A rational local energy for a three-term power-law potential in three dimensions

(a) A particle in three dimensions has H = −∇² + V with V = 4r − 2/r + 8/r² (ħ²/2m = 1). E₀ is its lowest energy with angular momentum ℓ = 3. Bound E₀ by Barta's inequality, with a polynomial factor in the positive function, and by a trial state.
(b) As in (a), with V = 4r − 10/r + 8/r².
(c) As in (a), with V = 4r − 16/r + 8/r².

Bounds are rounded outwards (lower ones down, upper ones up). Gaps and percentages come from the rounded numbers as printed.

(a) Writing ψ = r³Yf(r), with Y a spherical harmonic, makes f a radial function in 9 dimensions, with ∇²f = f″ + 8f′/r and weight r⁸.

If f > 0 and U = Hf/f, the energy of any gf is ∫f²(g′² + Ug²) with the same weight, so E₀ ≥ inf U.

Take f = φ = r e^(−2r). Then
  f′/φ = 1/r − 2
  ∇²f/φ = 4 − 20/r + 8/r²
  U = 4r − 4 + 18/r
  r(U − 324/25) = 4r² − 424r/25 + 18 = 4(r − 53/25)² + 14/625 ≥ 0
so E₀ ≥ 324/25 = 12.96.

Take f = (1 − 7r/4 + 3r²/2)φ with φ = r e^(−13r/4). It is positive, as 3r²/2 − 7r/4 + 1 = (3/2)(r − 7/12)² + 47/96. Then
  f′/φ = −39r²/8 + 163r/16 − 27/4 + 1/r
  ∇²f/φ = 507r²/32 − 5551r/64 + 1981/16 − 64/r + 8/r²
  U = (6r³ − 731r²/32 + 5615r/64 − 1733/16 + 48/r)/(1 − 7r/4 + 3r²/2)
  r(6r² − 7r + 4)(U − 27/2) = 24r⁴ − 1379r³/8 + 7127r²/16 − 1949r/4 + 192 = 24(r² − 1379r/384 + 14/5)² + (529/384)(r − 192/115)² + 4547r²/30720 ≥ 0
so E₀ ≥ 27/2 = 13.5.

Upper bound. The mean energy of any trial state is at least E₀. The state f = r e^(−a²r²/2) has ⟨rⁿ⁺²⟩/⟨rⁿ⟩ = (n + 11)/(2a²) and ⟨r⟩ = 256/(63√π·a), and kinetic energy 67a²/18. So ⟨H⟩ = 67a²/18 + 1024/(63√π·a) − 512a/(315√π) + 16a²/9, which has a minimum near a = 0.970, and a = 24/25 gives E₀ ≤ 2144/625 + 3200/(189√π) − 4096/(2625√π) + 1024/625 < 13.7409.

A more flexible state does better. Take f = (1 − r/5)φ with φ = r^(7/2) e^(−3r), so that f′/φ = 3r/5 − 39/10 + 7/(2r). Averaging over the normalized φ², ⟨rⁿ⁺¹⟩/⟨rⁿ⟩ = (n + 16)/6, so ⟨1/r²⟩ = 6/35, ⟨1/r⟩ = 2/5, ⟨r⟩ = 8/3, ⟨r²⟩ = 68/9 and ⟨r³⟩ = 68/3. Then
  norm = ⟨r²/25 − 2r/5 + 1⟩ = 68/225 − 16/15 + 1 = 53/225
  kinetic = ⟨9r²/25 − 117r/25 + 1941/100 − 273/(10r) + 49/(4r²)⟩ = 68/25 − 312/25 + 1941/100 − 273/25 + 21/10 = 83/100
  potential = ⟨4r³/25 − 8r²/5 + 98r/25 + 28/25 − 26/(5r) + 8/r²⟩ = 272/75 − 544/45 + 784/75 + 28/25 − 52/25 + 48/35 = 3784/1575
and E₀ ≤ (83/100 + 3784/1575)/(53/225) = 20365/1484 < 13.7231.

So 13.5000 ≤ E₀ ≤ 13.7231, a gap of 4.1% of the height above the bottom of the well (5.50). Numerically (uncertified) E₀ ≈ 13.71727. On the same scale the lower bounds 12.9600 and 13.5000 miss it by 14% and 4.0%, and the upper bounds 13.7409 and 13.7231 by 0.43% and 0.11%.

(b) Take f = φ = r e^(−5r/2). Then
  f′/φ = 1/r − 5/2
  ∇²f/φ = 25/4 − 25/r + 8/r²
  U = 4r − 25/4 + 15/r
  r(U − 46/5) = 4r² − 309r/20 + 15 = 4(r − 309/160)² + 519/6400 ≥ 0
so E₀ ≥ 46/5 = 9.2.

Take f = (1 − 3r/2 + 3r²/2)φ with φ = r e^(−11r/3). It is positive, as 3r²/2 − 3r/2 + 1 = (3/2)(r − 1/2)² + 5/8. Then
  f′/φ = −11r²/2 + 10r − 20/3 + 1/r
  ∇²f/φ = 121r²/6 − 583r/6 + 1120/9 − 191/(3r) + 8/r²
  U = (6r³ − 157r²/6 + 517r/6 − 877/9 + 125/(3r))/(1 − 3r/2 + 3r²/2)
  r(3r² − 3r + 2)(U − 243/25) = 12r⁴ − 6112r³/75 + 15112r²/75 − 48224r/225 + 250/3 = (r − 11/5)²[12(r − 269/225)² + 176/16875] + 352r/5625 + 2494/9375 ≥ 0
so E₀ ≥ 243/25 = 9.72.

Upper bound. Take f = φ = r^(13/4) e^(−15r/4), so that f′/φ = 13/(4r) − 15/4. Averaging over the normalized φ², ⟨rⁿ⁺¹⟩/⟨rⁿ⟩ = (2n + 31)/15, so ⟨1/r²⟩ = 25/87, ⟨1/r⟩ = 15/29 and ⟨r⟩ = 31/15. Then
  kinetic = ⟨225/16 − 195/(8r) + 169/(16r²)⟩ = 225/16 − 2925/232 + 4225/1392 = 3125/696
  potential = ⟨4r − 10/r + 8/r²⟩ = 124/15 − 150/29 + 200/87 = 782/145
and E₀ ≤ 3125/696 + 782/145 = 34393/3480 < 9.8831.

A more flexible state does better. Take f = (1 − r/5)φ with φ = r^(5/2) e^(−3r), so that f′/φ = 3r/5 − 37/10 + 5/(2r). Averaging over the normalized φ², ⟨rⁿ⁺¹⟩/⟨rⁿ⟩ = (n + 14)/6, so ⟨1/r²⟩ = 3/13, ⟨1/r⟩ = 6/13, ⟨r⟩ = 7/3, ⟨r²⟩ = 35/6 and ⟨r³⟩ = 140/9. Then
  norm = ⟨r²/25 − 2r/5 + 1⟩ = 7/30 − 14/15 + 1 = 3/10
  kinetic = ⟨9r²/25 − 111r/25 + 1669/100 − 37/(2r) + 25/(4r²)⟩ = 21/10 − 259/25 + 1669/100 − 111/13 + 75/52 = 867/650
  potential = ⟨4r³/25 − 8r²/5 + 18r/5 + 108/25 − 66/(5r) + 8/r²⟩ = 112/45 − 28/3 + 42/5 + 108/25 − 396/65 + 24/13 = 4766/2925
and E₀ ≤ (867/650 + 4766/2925)/(3/10) = 3467/351 < 9.8775.

So 9.7200 ≤ E₀ ≤ 9.8775, a gap of 2.0% of the height above the bottom of the well (7.95). Numerically (uncertified) E₀ ≈ 9.87277. On the same scale the lower bounds 9.2000 and 9.7200 miss it by 8.5% and 1.9%, and the upper bounds 9.8831 and 9.8775 by 0.13% and 0.059%.

(c) Take f = φ = r e^(−3r). Then
  f′/φ = 1/r − 3
  ∇²f/φ = 9 − 30/r + 8/r²
  U = 4r − 9 + 14/r
  r(U − 89/15) = 4r² − 224r/15 + 14 = 4(r − 28/15)² + 14/225 ≥ 0
so E₀ ≥ 89/15 > 5.933.

Take f = (1 + 5r/3)φ with φ = r e^(−10r/3). Then
  f′/φ = 1/r − 50r/9
  ∇²f/φ = 500r/27 − 500/9 − 10/(3r) + 8/r²
  U = (20r²/3 − 392r/27 + 260/9 + 2/(3r))/(1 + 5r/3)
  r(5r + 3)(U − 37/6) = 20r³ − 1339r²/18 + 409r/6 + 2 = 20r(r − 15/8)² + (11/18)(r − 309/176)² + 655/5632 ≥ 0
so E₀ ≥ 37/6 > 6.166.

Take f = (1 − 5r/4 + 3r²/2)φ with φ = r e^(−4r). It is positive, as 3r²/2 − 5r/4 + 1 = (3/2)(r − 5/12)² + 71/96. Then
  f′/φ = −6r² + 19r/2 − 13/2 + 1/r
  ∇²f/φ = 24r² − 104r + 121 − 125/(2r) + 8/r²
  U = (6r³ − 29r² + 84r − 89 + 73/(2r))/(1 − 5r/4 + 3r²/2)
  r(6r² − 5r + 4)(U − 13/2) = 24r⁴ − 155r³ + 737r²/2 − 382r + 146 = (r − 2)²[24(r − 59/48)² + 23/96] ≥ 0
so E₀ ≥ 13/2 = 6.5.

Upper bound. Take f = φ = r³ e^(−4r), so that f′/φ = 3/r − 4. Averaging over the normalized φ², ⟨rⁿ⁺¹⟩/⟨rⁿ⟩ = (n + 15)/8, so ⟨1/r²⟩ = 32/91, ⟨1/r⟩ = 4/7 and ⟨r⟩ = 15/8. Then
  kinetic = ⟨16 − 24/r + 9/r²⟩ = 16 − 96/7 + 288/91 = 496/91
  potential = ⟨4r − 16/r + 8/r²⟩ = 15/2 − 64/7 + 256/91 = 213/182
and E₀ ≤ 496/91 + 213/182 = 1205/182 < 6.621.

So 6.500 ≤ E₀ ≤ 6.621, a gap of 1.1% of the height above the bottom of the well (11.0). Numerically (uncertified) E₀ ≈ 6.6095. On the same scale the lower bounds 5.933, 6.166 and 6.500 miss it by 6.2%, 4.0% and 1.0%, and the upper by 0.10%.